Freezing one spin at a time: a lower bound for a 16-site piece of the square lattice in the Hubbard model

The sites, with one orbital each, lie on a square grid:

 1   2   3   4   5
     6   7   8   9
    10  11  12  13  14
                15  16

The 22 nearest-neighbour bonds are 1–2–3–4–5, 6–7–8–9, 10–11–12–13–14, 15–16, 2–6, 3–7, 4–8, 5–9, 6–10, 7–11, 8–12, 9–13, 13–15 and 14–16. The Hamiltonian is H = −t Σ hᵢⱼ + U Σ nᵢ↑nᵢ↓, where hᵢⱼ = Σσ (c†ᵢσ cⱼσ + h.c.) hops along a bond. Here t = 1 and U = 8, so energies are in units of t.

We bound E₀, the lowest energy of this finite lattice model with 14 electrons, from below using only 16×16 matrices.

Bounds are rounded outwards (lower ones down, upper ones up), unless marked “about”. Gaps and percentages come from the printed numbers.

The one-electron levels are ±3.084, ±2.336, ±1.819, ±1.566, ±0.832, ±0.712, ±0.260 and 0 (twice), so 14 free electrons close a shell below a gap of 0.260. Minimizing the one-body part and the interaction separately gives about −21.22. From above, the best determinant found, which breaks spin symmetry with |n↑ − n↓| up to 0.96, gives −7.354 and a matrix-product state of bond dimension 200 gives E₀ ≤ −9.550, a correlation energy of 2.196.

Every multiplet has a state with seven electrons of each spin. Write H = H↑ + H↓, where H↑ has the up spins' one-body terms and half of the interaction. The down electrons don't move in H↑ (a Falicov–Kimball model), so its minimum is found by freezing them on seven sites, raising those by 4, and filling the lowest seven levels. H↓ has the same minimum. There are 11,440 patterns, in 8,437 symmetry classes, and all were bounded in interval arithmetic in 0.6 s. These are the lowest eight and the highest two. A bond is cut if just one of its ends holds a frozen electron.

frozen on | equivalent patterns | bonds cut | moving electrons there | energy ≥
{1, 2, 5, 9, 12, 14, 15} | 1 | 12 | 0.39 | −5.9914
{1, 4, 5, 10, 11, 14, 15} | 1 | 11 | 0.37 | −5.9778
{1, 4, 9, 10, 14, 15, 16} | 1 | 11 | 0.37 | −5.9703
{1, 4, 5, 9, 10, 14, 15} | 1 | 11 | 0.36 | −5.9519
{1, 5, 6, 10, 11, 14, 15} | 1 | 11 | 0.37 | −5.9437
{1, 5, 6, 11, 14, 15, 16} | 1 | 11 | 0.37 | −5.9316
{1, 2, 5, 6, 11, 14, 15} | 1 | 12 | 0.39 | −5.9150
{1, 3, 6, 10, 13, 14, 15} | 1 | 11 | 0.41 | −5.9123
{4, 5, 6, 8, 9, 12, 13} | 1 | 8 | 0.40 | −4.4363
{3, 4, 6, 7, 8, 12, 13} | 1 | 10 | 0.47 | −4.4325

With {1, 2, 5, 9, 12, 14, 15} frozen, the filled levels are −2.662, −1.511, −1.104, −0.493, −0.118, −0.082 and −0.021, and the next is 1.315. Before rounding, the filled levels add up to the table's first energy, so E₀ ≥ 2×(−5.9914) = −11.9828. That closes 79% of the distance from −21.22 to the upper bound and leaves 111% of the correlation energy.

Nothing yet makes the frozen and the moving electrons share one density, as the two spins do at Sᶻ = 0 in any multiplet. Adding Σ wᵢ(nᵢ↑ − nᵢ↓) to H↑ and subtracting it from H↓ leaves H unchanged, and keeps the halves mirror images. A moving electron now pays wᵢ and a frozen one −wᵢ. The table gives mean densities per spin and site for the pattern above, each rounded on its own, and tuned values of w, with w₁ = 0.

equivalent sites | frozen | moving | trial state | w
1 | 1 | 0.003 | 0.49 | 0
2 | 1 | 0.06 | 0.46 | 0.16
3 | 0 | 0.71 | 0.41 | 0.12
4 | 0 | 0.67 | 0.40 | 0.13
5 | 1 | 0.04 | 0.44 | 0.06
6 | 0 | 0.73 | 0.43 | 0.12
7 | 0 | 0.63 | 0.39 | 0.16
8 | 0 | 0.72 | 0.39 | 0.17
9 | 1 | 0.07 | 0.43 | 0.12
10 | 0 | 0.64 | 0.44 | 0.06
11 | 0 | 0.73 | 0.40 | 0.13
12 | 1 | 0.08 | 0.41 | 0.12
13 | 0 | 0.86 | 0.45 | 0.2
14, 15 | 1 | 0.07 | 0.49 | 0.06
16 | 0 | 0.92 | 0.49 | 0.08

lowest patterns now | bonds cut | filled levels' sum ≥ | Σw over the pattern | energy ≥
{3, 7, 10, 12, 13, 14, 16} | 12 | −4.8769 | 0.8 | −5.6769
{2, 5, 9, 12, 14, 15, 16} | 11 | −5.0149 | 0.66 | −5.6749
{3, 5, 8, 9, 12, 14, 15} | 13 | −4.9649 | 0.71 | −5.6749
{7, 8, 9, 10, 11, 13, 16} | 12 | −4.7525 | 0.92 | −5.6725
{3, 5, 8, 12, 13, 14, 16} | 12 | −4.8621 | 0.81 | −5.6721
{1, 2, 5, 9, 12, 14, 15} | 12 | −5.0920 | 0.58 | −5.6720

So E₀ ≥ 2×(−5.6769) = −11.3538, and the gap shrinks by 26%, to 82% of the correlation energy. For other U and electron numbers N the same steps give:

U | N | a lowest pattern at w = 0 | bonds cut | E₀ ≥ | with tuned w | E₀ ≤ (determinant)
−4 | 14 | {2, 4, 7, 9, 10, 12, 16} | 20 | −40.124 | −39.912 | −36.903
0.5 | 14 | {1, 3, 8, 13, 14, 15, 16} | 10 | −20.012 | −19.768 | −19.634
2 | 14 | {1, 3, 6, 8, 11, 14, 15} | 18 | −17.131 | −16.679 | −15.184
4 | 14 | {1, 3, 5, 6, 8, 14, 15} | 17 | −14.610 | −14.086 | −10.923
16 | 14 | {1, 4, 5, 10, 14, 15, 16} | 8 | −10.347 | −9.610 | −5.792
8 | 8 | {1, 10, 14, 16} | 5 | −15.536 | −14.711 | −11.438
8 | 10 | {1, 7, 14, 15, 16} | 7 | −15.680 | −14.872 | −10.785
8 | 12 | {1, 5, 12, 14, 15, 16} | 8 | −14.390 | −13.665 | −9.342
8 | 16 | {2, 4, 7, 9, 10, 12, 14, 15} | 22 | −8.603 | −8.603 | −5.239
8 | 18 | {3, 4, 6, 7, 8, 10, 11, 13, 16} | 12 | 4.017 | 4.646 | 8.646
8 | 20 | {2, 3, 4, 6, 7, 8, 9, 10, 11, 13} | 8 | 17.610 | 18.335 | 22.694